Sharing the field among bonds: the XYZ model in a field on a tree of six sites

Each site has a spin ½ with Pauli matrices X, Y, Z, and a string is a product of these. Enclose the lowest eigenvalue E₀ of
  (a) H = −2X₁X₂ − 2Y₁Y₂ − Z₁Z₂ − 2X₂X₃ − 2Y₂Y₃ − Z₂Z₃ − 2X₂X₄ − Z₂Z₄ − 2X₄X₅ − 2Y₄Y₅ − Z₄Z₅ − 2X₄X₆ − 2Y₄Y₆ − Z₄Z₆ − 4Z₁ − 4Z₂ − 4Z₃ − 4Z₄ − 4Z₅ − 4Z₆
  (b) H = 2X₁X₂ − Y₁Y₂ + 2Z₁Z₂ + 2X₂X₃ − Y₂Y₃ + 2Z₂Z₃ + 2X₂X₄ + Y₂Y₄ − Z₂Z₄ + 2X₄X₅ − Y₄Y₅ + 2Z₄Z₅ + 2X₄X₆ − Y₄Y₆ + 2Z₄Z₆ − 2Z₁ − 6Z₂ − 2Z₃ − 6Z₄ − 2Z₅ − 2Z₆
  (c) H = 3X₁X₂ + Y₁Y₂ + 3X₂X₃ + Y₂Y₃ + 3X₂X₄ + 3X₄X₅ + Y₄Y₅ + 3X₄X₆ + Y₄Y₆ − 2Z₁ − 2Z₂ − 2Z₃ − 2Z₄ − 2Z₅ − 2Z₆

Bounds are rounded outwards (lower ones down, upper ones up). Percentages come from the rounded numbers as printed.

(a) Giving each term its own lowest eigenvalue, E₀ ≥ −47. On one bond, ZZ = q = ±1 is conserved, so YY = −qXX and the second Z is q times the first. That leaves two anticommuting strings, so xXX + yYY + zZZ with fields −b and −b′ has the lowest level qz − √((x − qy)² + (b + qb′)²), listed below for q = 1 and then −1. Each site's field may be divided among its bonds so as to raise the total. Split H into the left sides of
  −2X₁X₂ − 2Y₁Y₂ − Z₁Z₂ − 4Z₁ ≥ min(−1 − √(0² + 4²), 1 − √(4² + 4²)) = −5
  −2X₂X₃ − 2Y₂Y₃ − Z₂Z₃ − 4Z₃ ≥ −5
  −2X₂X₄ − Z₂Z₄ − 4Z₂ − 4Z₄ ≥ min(−1 − √(2² + 8²), 1 − √(2² + 0²)) = −1 − 2√17
  −2X₄X₅ − 2Y₄Y₅ − Z₄Z₅ − 4Z₅ ≥ −5
  −2X₄X₆ − 2Y₄Y₆ − Z₄Z₆ − 4Z₆ ≥ −5
So E₀ ≥ −21 − 2√17 ≥ −29.2463.

For an upper bound, take the state with Z₁ = Z₂ = Z₃ = Z₄ = Z₅ = Z₆ = 1. Only products of the fixed strings have nonzero means, so ⟨X₁X₂⟩ = ⟨Y₁Y₂⟩ = ⟨X₂X₃⟩ = ⟨Y₂Y₃⟩ = ⟨X₂X₄⟩ = ⟨X₄X₅⟩ = ⟨Y₄Y₅⟩ = ⟨X₄X₆⟩ = ⟨Y₄Y₆⟩ = 0, ⟨Z₁Z₂⟩ = ⟨Z₂Z₃⟩ = ⟨Z₂Z₄⟩ = ⟨Z₄Z₅⟩ = ⟨Z₄Z₆⟩ = 1. This gives ⟨H⟩ = −1 − 1 − 1 − 1 − 1 − 4 − 4 − 4 − 4 − 4 − 4 = −29.

Hence −29.2463 ≤ E₀ ≤ −29, a gap of 0.85% of the trial energy's depth below the spectrum's mean (at 0). Numerically (uncertified) E₀ ≈ −29.1895, so the upper bound has 77% of the slack.

(b) Term by term, E₀ ≥ −44. Split H into the left sides of
  2X₁X₂ − Y₁Y₂ + 2Z₁Z₂ − 2Z₁ − 3Z₂ ≥ min(2 − √(3² + 5²), −2 − √(1² + 1²)) = 2 − √34
  2X₂X₃ − Y₂Y₃ + 2Z₂Z₃ − (5/2)Z₂ − 2Z₃ ≥ min(2 − √(3² + (9/2)²), −2 − √(1² + (1/2)²)) = 2 − 3√13/2
  2X₂X₄ + Y₂Y₄ − Z₂Z₄ − (1/2)Z₂ − Z₄ ≥ min(−1 − √(1² + (3/2)²), 1 − √(3² + (1/2)²)) = −1 − √13/2
  2X₄X₅ − Y₄Y₅ + 2Z₄Z₅ − (5/2)Z₄ − 2Z₅ ≥ 2 − 3√13/2
  2X₄X₆ − Y₄Y₆ + 2Z₄Z₆ − (5/2)Z₄ − 2Z₆ ≥ 2 − 3√13/2
So E₀ ≥ 7 − 5√13 − √34 ≥ −16.8588.

For an upper bound, take these blocks side by side (unnormalized, with Z = 1 on ↑):
  3|↑⟩ + 2|↓⟩ on site 1, with ⟨X₁⟩ = 12/13, ⟨Y₁⟩ = 0, ⟨Z₁⟩ = 5/13
  5|↑⟩ − 2|↓⟩ on site 2, with ⟨X₂⟩ = −20/29, ⟨Y₂⟩ = 0, ⟨Z₂⟩ = 21/29
  3|↑⟩ + 2|↓⟩ on site 3, with ⟨X₃⟩ = 12/13, ⟨Y₃⟩ = 0, ⟨Z₃⟩ = 5/13
  5|↑⟩ + 2|↓⟩ on site 4, with ⟨X₄⟩ = 20/29, ⟨Y₄⟩ = 0, ⟨Z₄⟩ = 21/29
  3|↑⟩ − 2|↓⟩ on site 5, with ⟨X₅⟩ = −12/13, ⟨Y₅⟩ = 0, ⟨Z₅⟩ = 5/13
  3|↑⟩ − 2|↓⟩ on site 6, with ⟨X₆⟩ = −12/13, ⟨Y₆⟩ = 0, ⟨Z₆⟩ = 5/13
A term's mean is the product of its parts' means in the blocks. This gives ⟨H⟩ = 2·(12/13)·(−20/29) + 2·(5/13)·(21/29) + 2·(−20/29)·(12/13) + 2·(21/29)·(5/13) + 2·(−20/29)·(20/29) − (21/29)·(21/29) + 2·(20/29)·(−12/13) + 2·(21/29)·(5/13) + 2·(20/29)·(−12/13) + 2·(21/29)·(5/13) − 2·(5/13) − 6·(21/29) − 2·(5/13) − 6·(21/29) − 2·(5/13) − 2·(5/13) ≤ −16.1069.

Hence −16.8588 ≤ E₀ ≤ −16.1069, a gap of 4.7% of the trial energy's depth below the spectrum's mean (at 0). Numerically E₀ ≈ −16.1977, so the lower bound has 88% of the slack.

(c) Term by term, E₀ ≥ −31. Split H into the left sides of
  3X₁X₂ + Y₁Y₂ − 2Z₁ − (3/2)Z₂ ≥ min(−√(2² + (7/2)²), −√(4² + (1/2)²)) = −√65/2
  3X₂X₃ + Y₂Y₃ − Z₂ − 2Z₃ ≥ min(−√(2² + 3²), −√(4² + 1²)) = −√17
  3X₂X₄ + (1/2)Z₂ ≥ min(−√(3² + (1/2)²), −√(3² + (1/2)²)) = −√37/2
  3X₄X₅ + Y₄Y₅ − Z₄ − 2Z₅ ≥ −√17
  3X₄X₆ + Y₄Y₆ − Z₄ − 2Z₆ ≥ −√17
So E₀ ≥ −3√17 − √37/2 − √65/2 ≥ −19.4419.

For an upper bound, take these blocks side by side:
  5|↑↑⟩ − 4|↑↓⟩ + 3|↓↑⟩ − 2|↓↓⟩ on sites 1 and 2, with ⟨Z₁⟩ = 14/27, ⟨X₂⟩ = −26/27, ⟨Y₂⟩ = 0, ⟨Z₂⟩ = 7/27, ⟨X₁X₂⟩ = −22/27, ⟨Y₁Y₂⟩ = −2/27
  2|↑⟩ + |↓⟩ on site 3, with ⟨X₃⟩ = 4/5, ⟨Y₃⟩ = 0, ⟨Z₃⟩ = 3/5
  5|↑↑⟩ − 3|↑↓⟩ + 4|↓↑⟩ − 2|↓↓⟩ on sites 4 and 6, with ⟨X₄⟩ = 26/27, ⟨Y₄⟩ = 0, ⟨Z₄⟩ = 7/27, ⟨Z₆⟩ = 14/27, ⟨X₄X₆⟩ = −22/27, ⟨Y₄Y₆⟩ = −2/27
  2|↑⟩ − |↓⟩ on site 5, with ⟨X₅⟩ = −4/5, ⟨Y₅⟩ = 0, ⟨Z₅⟩ = 3/5
This gives ⟨H⟩ = 3·(−22/27) − 2/27 + 3·(−26/27)·(4/5) + 3·(−26/27)·(26/27) + 3·(26/27)·(−4/5) + 3·(−22/27) − 2/27 − 2·(14/27) − 2·(7/27) − 2·(3/5) − 2·(7/27) − 2·(3/5) − 2·(14/27) ≤ −17.9522.

Hence −19.4419 ≤ E₀ ≤ −17.9522, a gap of 8.3% of the trial energy's depth below the spectrum's mean (at 0). Numerically E₀ ≈ −18.0973, so the lower bound has 90% of the slack.